Is Seidl's plan optimal for five particles with a Lorentzian repulsion?

On a continuous line, the unit cells from x = 0 to 13 have constant densities ρ = A 0.15, B 0.15, C 0.2, D 0.25, E 0.3, F 0.4, G 0.45, H 0.6, J 0.75, K 0.6, L 0.45, M 0.4, P 0.3. Pairs at distance d repel with w = 4/(d² + 4). V is the least mean repulsion of any plan, a joint distribution of the 5 positions with density ρ.

Bounds on V are rounded outwards (lower ones down, upper ones up), and percentages come from the printed numbers. Numbers after “at least” are rounded down, and those after “within” up.

With ∫xρ = 37.8 and ∫x²ρ ≈ 333.77, the mean d² of a pair is at most (1/2)(333.77 − 1428.84/5) ≈ 24.0, which would need a fixed centre of mass. As w is falling and convex in d², V ≥ 1.428.

The running totals of ρ are 0.15, 0.3, 0.5, 0.75, 1.05, 1.45, 1.9, 2.5, 3.25, 3.85, 4.3, 4.7, 5. Seidl's plan puts particles where they reach t, t + 1, t + 2, t + 3 and t + 4, for t uniform in (0, 1), moving linearly through
t | positions | repulsion, at the unrounded positions
0 | 0, 4.83, 7.17, 8.67, 10.33 | 2.575
0.05 | 0.33, 5, 7.25, 8.73, 10.44 | 2.611
0.15 | 1, 5.25, 7.42, 8.87, 10.67 | 2.668
0.25 | 1.67, 5.5, 7.58, 9, 10.89 | 2.740
0.3 | 2, 5.63, 7.67, 9.08, 11 | 2.779
0.45 | 2.75, 6, 7.92, 9.33, 11.38 | 2.854
0.5 | 3, 6.11, 8, 9.42, 11.5 | 2.881
0.7 | 3.8, 6.56, 8.27, 9.75, 12 | 2.957
0.75 | 4, 6.67, 8.33, 9.83, 12.17 | 2.967
0.85 | 4.33, 6.89, 8.47, 10, 12.5 | 2.976
0.9 | 4.5, 7, 8.53, 10.11, 12.67 | 2.976
1 | 4.83, 7.17, 8.67, 10.33, 13 | 2.967
Integrating over t gives V ≤ 2.8416. The plan would be optimal if w were convex in d, but w is concave below d ≈ 1.15. The tangent at d = 2 stays under w down to 0, and using it on that stretch makes w convex and gives V ≥ 2.8202. The two differ because neighbours come within 1.42.

A plan on cell centres becomes a continuous one, with the same distances, when all particles slide together across their cells. This one gives V ≤ 2.924:
probability | cells | d | repulsion, rounded
0.05 | AEHJL | 4, 7, 8, 10, 3, 4, 6, 1, 3, 2 | 2.588
0.1 | AFHJL | 5, 7, 8, 10, 2, 3, 5, 1, 3, 2 | 2.864
0.1 | BFHJL | 4, 6, 7, 9, 2, 3, 5, 1, 3, 2 | 2.976
0.05 | BFHKL | 4, 6, 8, 9, 2, 4, 5, 2, 3, 1 | 2.852
0.15 | CFHKM | 3, 5, 7, 9, 2, 4, 6, 2, 4, 2 | 2.568
0.05 | CGHKM | 4, 5, 7, 9, 1, 3, 5, 2, 4, 2 | 2.906
0.2 | DGJKM | 3, 5, 6, 8, 2, 3, 5, 1, 3, 2 | 3.158
0.05 | DGJKP | 3, 5, 6, 9, 2, 3, 6, 1, 4, 3 | 2.808
0.1 | EGJKP | 2, 4, 5, 8, 2, 3, 6, 1, 4, 3 | 3.112
0.05 | EGJLP | 2, 4, 6, 8, 2, 4, 6, 2, 4, 2 | 2.859
0.1 | EHJLP | 3, 4, 6, 8, 1, 3, 5, 2, 4, 2 | 3.112

For a lower bound, take any plan and round each coordinate up or down at random, independently and without bias, to a mesh of spacing h. That adds a variance of h²/6 on average, so if w″ ≤ κ the repulsion rises by at most κh²/6 for each pair, or 5κh²/3 in all. Here w″ peaks at d² = 4, and κ = 0.125 suffices. Whatever the plan, each cell's weight goes equally to its ends, giving node occupations m. So for any potential u on the nodes, the rounded plan costs at least the mesh bound, Σmu + min(repulsion − Σu), minimized over all their configurations. For h = 1, with an optimal u rounded:
x = 0, 1, 2, 3, 4, 5, 6, 7, 8, 9, 10, 11, 12, 13: m = 0.075, 0.15, 0.175, 0.225, 0.275, 0.35, 0.425, 0.525, 0.675, 0.675, 0.525, 0.425, 0.35, 0.15; u = 0, 0.105, 0.262, 0.444, 0.735, 1.039, 1.269, 1.523, 1.713, 1.713, 1.473, 1.021, 0.672, 0.368
Rounded down, Σmu is 5.8763 and the minimum is −3.0040, with particles at 4, 7, 8, 10 and 13.

Finer meshes, with upper bounds from sliding plans across cells of side h (the best of which stands for V in gap/V), give
h | nodes | mesh bound | 5κh²/3, rounded up | V ≥ | V ≤ | gap/V | time
1 | 14 | 2.872 | 0.209 | 2.663 | 2.924 | 9.2% | 0.04 s
1/2 | 27 | 2.847 | 0.053 | 2.794 | 2.861 | 2.4% | 0.3 s
1/4 | 53 | 2.8435 | 0.0131 | 2.8304 | 2.8464 | 0.56% | 4 s

The best of these bounds are 2.8304 ≤ V ≤ 2.8416, so Seidl's plan is within 0.40%, but not proved optimal. Changing the range in w = s/(d² + s), and taking the better of the mesh h = 1/4 and the bounds from Seidl's plan:
s | V ≥ | V ≤ | Seidl's plan | which is
0.25 | 0.3221 | 0.3222 | 0.3222 | optimal, as the tangent at d = 0.5 leaves w unchanged at all its distances
1 | 1.0876 | 1.0877 | 1.0877 | optimal, as the tangent at d = 1 leaves w unchanged at all its distances
9 | 4.2871 | 4.2935 | 4.2935 | within 0.15%, but not proved optimal
36 | 6.8688 | 6.8731 | 6.9066 | too high by at least 0.48%